Coupled CH₃ tops in 2,4-dimethylfuran

In 2,4-dimethylfuran (SMILES Cc1coc(C)c1), top 1 is a CH₃ on C and top 2 a CH₃ on C, with top 1 nearer to the O atom. Let φᵢ be top i's angle from the potential's minimum, right-handed about the bond that points out to it. With pᵢ = −i∂/∂φᵢ, yᵢ = 1 − cos 3φᵢ and sᵢ = sin 3φᵢ, the model on the torus is, in cm⁻¹,

H = 5.52p₁² + 5.54p₂² − 0.49p₁p₂ + 181y₁ + 180y₂ − 2y₁y₂ + 2s₁s₂.

The potential was fitted to MP2/def2-TZVP energies of relaxed structures (rms error 8 cm⁻¹), and the kinetic terms come from the moments of inertia; the rounded numbers define H. Each pᵢ is conserved modulo 3. Let E(σ₁,σ₂) be the lowest level with pᵢ ≡ σᵢ, and bound E(0,0), E(1,0), E(0,1), E(1,1) and E(1,−1) well enough to order them. All claims are about this model, not about experiment.

Bounds, including derived ones and the separated tops' levels, are rounded outwards (lower ones down, upper ones up), unless marked ≈. The percentage comes from the printed numbers.

First separate the tops, using −0.49p₁p₂ ≥ −0.245(p₁² + p₂²), −2y₁y₂ ≥ −(y₁² + y₂²) and 2s₁s₂ ≥ −(s₁² + s₂²), with y² = 2y − s². Then H ≥ h₁ + h₂, with h₁ = 5.275p₁² + 179y₁ and h₂ = 5.295p₂² + 178y₂. Plane waves with a bounded tail give their two lowest levels from below: h₁ has 62.047 and 179.42 for σ = 0, and 62.063 and 178.89 for σ = ±1; h₂ has 61.975 and 179.184 for σ = 0, and 61.992 and 178.631 for σ = ±1. The sum of the two tops' lowest levels bounds a sector's lowest level. The smaller sum with one top excited, β, bounds its next level.

sector | separable bound | β
(0,0) | 124.022 | 241.231
(1,0) | 124.038 | 240.865
(0,1) | 124.039 | 240.678
(1,1) | 124.055 | 240.694
(1,−1) | 124.055 | 240.694

Against the upper bound E(0,0) ≤ 127.339736 found below, this is 3.32 too low (2.6% of E(0,0), in 400 ms), whereas the product state closest to the last Ritz vector below gives E(0,0) ≤ 127.383, 0.043 higher. Switching on one coupling at a time (uncertified), −0.49p₁p₂ moves the level by −0.029 and leaves a slack of 2.7; −2y₁y₂ moves the level by −0.070 and leaves a slack of 0.12; 2s₁s₂ moves the level by −0.0012 and leaves a slack of 0.56.

In waves with pᵢ = σᵢ + 3kᵢ, the diagonal is the kinetic energy plus 359, and the elements for a step in (p₁, p₂) are −89.5 for ±(3, 0), −89 for ±(0, 3) and −1 for ±(3, 3). Keep |kᵢ| ≤ M. The Ritz vector's mean and variance, evaluated exactly, go into Temple's inequality with β. In the table it first beats the separable bound at M = 3, where it is 127.3580 − 16.225/(241.231 − 127.3580) ≈ 127.216 for E(0,0). Differences between sectors are taken before the levels' bounds are rounded.

M | E(0,0) | E(1,0) − E(0,0) | E(0,1) − E(0,0) | E(1,1) − E(1,−1) | time
1 | [78, 151] | [−75, 75] | [−75, 75] | [−82, 82] | 9 ms
2 | [123.2, 128.5] | [−6, 6] | [−6, 6] | [−8, 8] | 20 ms
3 | [127.21, 127.36] | [−0.19, 0.18] | [−0.19, 0.18] | [−0.29, 0.29] | 30 ms
4 | [127.3384, 127.3399] | [0.0171, 0.0213] | [0.0181, 0.0222] | [−0.0039, 0.0039] | 50 ms
5 | [127.339729, 127.339736] | [0.019703, 0.019725] | [0.020623, 0.020645] | [−2.7×10⁻⁵, 1.7×10⁻⁵] | 80 ms
6 | [127.339735, 127.339736] | [0.019717, 0.019718] | [0.020637, 0.020638] | [−5.09×10⁻⁶, −4.96×10⁻⁶] | 100 ms
7 | [127.339735, 127.339736] | [0.019717, 0.019718] | [0.020637, 0.020638] | [−5.0292×10⁻⁶, −5.0289×10⁻⁶] | 100 ms

The sign of E(1,0) − E(0,0) is fixed at M = 4, the sign of E(0,1) − E(0,0) is fixed at M = 4 and the sign of E(1,1) − E(1,−1) is fixed at M = 6. The last row's bounds also put E(0,1) − E(1,0) in [0.00091968, 0.00091969] and E(1,1) − E(0,1) in [0.019713, 0.019714], so the order in 2,4-dimethylfuran is E(0,0) < E(1,0) < E(0,1) < E(1,1) < E(1,−1). The splitting E(1,0) − E(0,0) is 591.10 to 591.14 MHz. For independent tops the splittings would add; here the mean of E(1,±1) departs from that by an amount in [−1.77×10⁻⁶, −1.76×10⁻⁶]. Alone, and uncertified, −0.49p₁p₂ would make E(1,1) − E(1,−1) equal to −4.8×10⁻⁶, and 2s₁s₂ to −4.5×10⁻¹².

Gaps and ratios use the printed bounds unless stated. Intermediate decimals and uncertified values are each rounded from full precision. The conclusions use the row M = 7.